O(4) quantum rotors on the checkerboard lattice

Each site of the infinite checkerboard lattice (a square lattice with both diagonals in every second square) has a unit vector n with 4 components, whose squared angular momentum L² has levels l(l + 2). A site has 4 square bonds and 2 diagonal bonds.
H = ½ Σ L_i² − ½ Σ_square n_i·n_j − ½ Σ_diagonal n_i·n_j.
Bound the ground-state energy per site, e.

Bounds are rounded outwards (lower ones down, upper ones up). Gaps come from the printed bounds.

Write the coupling as −(3/2)n·γn, where the matrix γ has 1/6 on square bonds and 1/6 on diagonal bonds. Then −1 ≤ γ ≤ 1, and dropping L² gives e ≥ −3/2. Next give each bond the share |γ_ij| of its ends' kinetic energy. Its ground state is rotation invariant, and there it is |γ_ij| times the pendulum L² − 3 cos θ, with cos θ = n_i·n_j, which is tridiagonal on the zonal harmonics C_l, since cos θ C_l = ((l + 2)C_(l+1) + l C_(l−1))/(2l + 2). Its off-diagonal entries are negative, so putting any positive numbers in place of the C_l bounds it by the least ratio of a row's value to its C_l. Successive ratios C_l/C_(l−1) = 0.221, 0.118, 0.0816, 1, 1, … give at least −0.663. The shares add up to ½ per site, so e ≥ −0.332.

Completing a square gives L_i² ≥ div F_i − F_i² for any tangent field F_i. For a matrix B = b(γ), let F_i be the part of (Bn)_i tangent to the sphere, and s = n_i·(Bn)_i. Then L_i² ≥ 3(B_ii − s) + s² − (Bn)_i², and s² − 3s ≥ −9/4. What is left of H is a quadratic form in unit vectors, which its extreme eigenvalue bounds, so
e ≥ (3/2) tr b − 9/8 − ½ max(b² + 3γ),
with the trace taken per site and the maximum over −1 ≤ γ ≤ 1. Closed walks, with steps u = 1/6 and v = 1/6, give tr γ² = 4u² + 2v² = 1/6, tr γ³ = 12u²v = 1/18, tr γ⁴ = 36u⁴ + 40u²v² + 6v⁴ = 41/648, tr γ⁵ = 240u⁴v + 100u²v³ = 85/1944 and tr γ⁶ = 400u⁶ + 1140u⁴v² + 264u²v⁴ + 20v⁶ = 19/486, while tr γ = 0.
b = 1.854 − 0.809γ has tr b = 1.854 and b² + 3γ = 3.437316 + 0.000228γ + 0.654481γ² ≤ 4.0921, so e ≥ −0.391.
b = 1.835 − 0.874γ − 0.34γ² has tr b ≈ 1.77833 and b² + 3γ = 3.367225 − 0.20758γ − 0.483924γ² + 0.59432γ³ + 0.1156γ⁴ ≤ 3.3858, so e ≥ −0.151.
b = 1.817 − 0.837γ − 0.287γ² − 0.143γ³ has tr b ≈ 1.76122 and b² + 3γ = 3.301489 − 0.041658γ − 0.342389γ² − 0.039224γ³ + 0.321751γ⁴ + 0.082082γ⁵ + 0.020449γ⁶ ≤ 3.3028, so e ≥ −0.135.
The spherical model's b = √(3.051 − 3γ) has tr b ≥ 1.6948 by Gauss quadrature, so e ≥ −0.109.

From above, independent rotors with |ψ|² = exp(κ cos θ) have ⟨cos θ⟩ = m(κ) = I₂(κ)/I₁(κ) and energy (3/8)κm − (3/2)m². No κ that was tried goes below 0. Let h = 3γn. The Jastrow state |ψ|² = exp(½β Σ n·h) has, by parts, the energy ((3/8)β − ½)⟨n·h⟩. Take β = 0.59. Given the neighbours, n·h has the mean |h|m(β|h|). As m(x)/x falls, |h| ≤ 3, and ⟨h²⟩ ≥ 3/2 by Griffiths' inequality, ⟨n·h⟩ ≥ ½m(1.77) ≥ 0.1970, and e ≤ −0.054. Let |ψ|² be the distribution of the directions of Gaussian vectors, each component with covariance R = (3 + 0.82 − 3γ)^(−1/2). Their correlation ρ ≥ 0.0950 and 0.0935 across bonds gives ⟨n_i·n_j⟩ = (9π/32)ρ ₂F₁(½, ½; 3; ρ²) ≥ 0.0840 and 0.0826. The kinetic energy is ⅛ of the Fisher information under rotations, which forgetting the lengths can't raise. So it is at most (3/2)(R_ii (R⁻¹)_ii − 1) ≤ 0.0681, and e ≤ 0.0681 − 0.0840 − 1/2 × 0.0826 ≤ −0.057.

The table collects the lower bounds, by the degree of b. Gaps to −0.057 are relative to the best trial state's |e|, 0.057.
method | e ≥ | gap | seconds
single bonds | −0.332 | 482% | –
degree 1 | −0.391 | 586% | 0.005
degree 2 | −0.151 | 165% | 0.02
degree 3 | −0.135 | 137% | 0.006
degree 5 | −0.114 | 100% | 0.01
degree 8 | −0.110 | 93% | 0.05
square root | −0.109 | 91% | 0.2
So −0.109 ≤ e ≤ −0.057. Second-order perturbation theory gives −(2 × 1/4 + 1/4)/12 ≈ −0.063, which isn't excluded. Spin waves give −3/2 + 3/2 × 1.677 ≈ 1.02, above a trial state.

With N components, the coupling scaled as N(N − 1), and the better lower bound's gap relative to the size of the upper bound:
N | factor | e ≥ (bonds) | e ≥ (square root) | e ≤ | state | gap
2 | 1/6 | −0.0570 | −0.0326 | −0.0093 | Jastrow | 251%
3 | 1/2 | −0.1681 | −0.0639 | −0.0277 | Jastrow | 131%
5 | 5/3 | −0.550 | −0.166 | −0.100 | Gaussian | 66%
9 | 6 | −1.944 | −0.522 | −0.399 | Gaussian | 31%
16 | 20 | −6.444 | −1.626 | −1.403 | Gaussian | 16%
32 | 248/3 | −26.44 | −6.46 | −6.00 | Gaussian | 7.7%